Jaynes–Cummings–Hubbard model on the square-kagome lattice at filling 2

Each site of the infinite square-kagome lattice (a square array of squares of A sites, whose facing sides form triangles with a shared tip B) holds any number of photons a, and one two-level atom with lowering operator σ, so that n = a†a + σ†σ counts excitations. An A site (2/3 of all) has 2 square bonds and 2 tip bonds, and a B site has 4 tip bonds.
H = −Σ_square K_ij − 2 Σ_tip K_ij + Σ u_i, with K_ij = a_i†a_j + h.c. and u = −200(a†σ + σ†a).
Bound e, the lowest energy per site at mean density ⟨n⟩ = 2.

Bounds and percentage ranges are rounded outwards (lower ends down, upper ends up), and the tail's coefficients down. Gaps and other percentages come from the printed numbers.

Anderson's bound writes H as a sum of overlapping cluster Hamiltonians h, each at least its lowest level. A chemical potential handles the density: replacing u by v = u + 75n shifts e by 150. Each h conserves N = Σ n, so small N can be diagonalized (levels at or near the minimum are rounded down, to certified floors). For the tail of large N, h is bounded by a sum of one-site floors, since ±K_ij ≤ n_i + n_j, and a tangent to the lower polariton, −200√n, gives u ≥ −825/4 − (1600/33)n.
A square bond has h = −K₁₂ + (1/6)(v₁ + v₂). For N = 0…6 the lowest levels are 0, −21.337, −41.741, −44.484, −45.8224, −45.495, −44.121. For whole n the floor is (677/198)n − 34.375 ≥ 3.4n − 34.375 on each end, so h ≥ 3.4N − 68.75, which is at least −44.95 from N = 7 on.
A tip bond, from A to B, has h = −2K₁₂ + (1/3)v₁ + ¼v₂. For N = 0…8 the lowest levels are 0, −41.771, −73.092, −78.261, −80.7892, −80.533, −78.468, −75.015, −70.467. For whole n the floor is (677/99)n − 68.75 ≥ 4.6n − 68.75 on A and (611/132)n − 51.5625 ≥ 4.6n − 51.5625 on B, so h ≥ 4.6N − 120.32, which is at least −78.92 from N = 9 on.
So e ≥ −150 + 2/3 × (−45.8224) + 4/3 × (−80.7892) ≥ −288.268.

Trial states bound e from above. The best Gutzwiller product of one-site states that was found has probabilities P(0), P(1), … ≈ <0.001, 0.195, 0.643, 0.152, 0.010, <0.001, … with |⟨a⟩| = 1.00 and |⟨σ⟩| = 0.36 on A, and <0.001, 0.188, 0.599, 0.193, 0.019, 0.001, <0.001, … with |⟨a⟩| = 1.07 and |⟨σ⟩| = 0.38 on B. From its unrounded amplitudes, on-site energy −278.939 and hopping −7.039 give e ≤ −285.978. Products of clusters of 2 sites, holding 1/4 of the square bonds and 1/4 of the tip bonds, give −286.040. Those of 3 sites, holding 1/2 of the square bonds and 1/2 of the tip bonds, give −286.124.

In the table, a cluster's bonds first have equal weights within a class, each with its share of its ends. Then each u, n and bond gets its own weight. The chemical potential is optimized for every entry. Sectors up to the listed N (lower for a row's smaller clusters) are certified one by one, on symmetric states, which hold the lowest level by Perron–Frobenius. Gaps from the reweighted bounds to −286.124 are relative to T = 7.07, the size of the hopping energy in the cluster product.
clusters | sites | N ≤ | states in the largest sector | e ≥ (equal) | e ≥ (reweighted) | gap | seconds
bonds | 2, 2 | 18 | 72 | −288.267 | −288.264 | 30% | 0.2
pairs of adjacent bonds of one class | 3, 3, 3 | 22 | 991 | −287.493 | −287.406 | 18% | 5
triangles | 3 | 14 | 407 | −287.446 | −287.446 | 19% | 0.2
4-rings + tip bonds | 4, 2 | 18 | 2132 | −288.024 | −288.023 | 27% | 0.9

Once averaged over the lattice's symmetries, a state has the same ⟨n⟩, ⟨u⟩ and ⟨K⟩ throughout each class, and reweighting exploits that. The optimum of the equally weighted pairs of adjacent bonds of one class has these uncertified averages:
part | averages | its best share of the class's u or K
α: 1 A site of degree 2 | ⟨n⟩ = 2.00, ⟨u⟩ = −279.62 | 0.20
β: 2 A sites of degree 1 | ⟨n⟩ = 2.00, ⟨u⟩ = −280.64 | 0.10
2 square bonds α–β | ⟨K⟩ = 2.18 | 1.00
γ: 1 A site of degree 2 | ⟨n⟩ = 1.98, ⟨u⟩ = −278.29 | 0.60
δ: 2 B sites of degree 1 | ⟨n⟩ = 2.01, ⟨u⟩ = −280.71 | 0.57
2 tip bonds γ–δ | ⟨K⟩ = 2.28 | 0.73
ε: 1 B site of degree 2 | ⟨n⟩ = 2.05, ⟨u⟩ = −282.72 | 0.43
ζ: 2 A sites of degree 1 | ⟨n⟩ = 1.98, ⟨u⟩ = −278.53 | 0.10
2 tip bonds ε–ζ | ⟨K⟩ = 2.32 | 0.27
After reweighting, ⟨u⟩ = −279.80 on A sites, ⟨K⟩ = 2.28 on square bonds, ⟨u⟩ = −279.80 on B sites and ⟨K⟩ = 2.28 on tip bonds. Leaving the weights of n, of u or of the bonds unoptimized gives −287.482, −287.486 or −287.425. With all weights free, also making equivalent sites agree on every P(n) up to n = 5 gives −287.401. Thus −287.401 ≤ e ≤ −286.124, and the Gutzwiller bound is too high by 2.0% to 21% of T.

With the hopping scaled by s, using reweighted pairs of adjacent bonds of one class:
s | e ≥ | Gutzwiller e ≤
1/4 | −283.145 (limited by the tail) | −282.842
1/2 | −284.109 | −283.098
3/4 | −285.605 | −284.334
5/4 | −289.375 | −287.815
3/2 | −291.444 | −289.762
2 | −295.756 | −293.857
As e is concave in s, the true hopping energy at s = 1 is at least (−295.756 + 286.124)/1 = −9.632 and at most (−286.124 + 284.109)/0.5 = −4.03.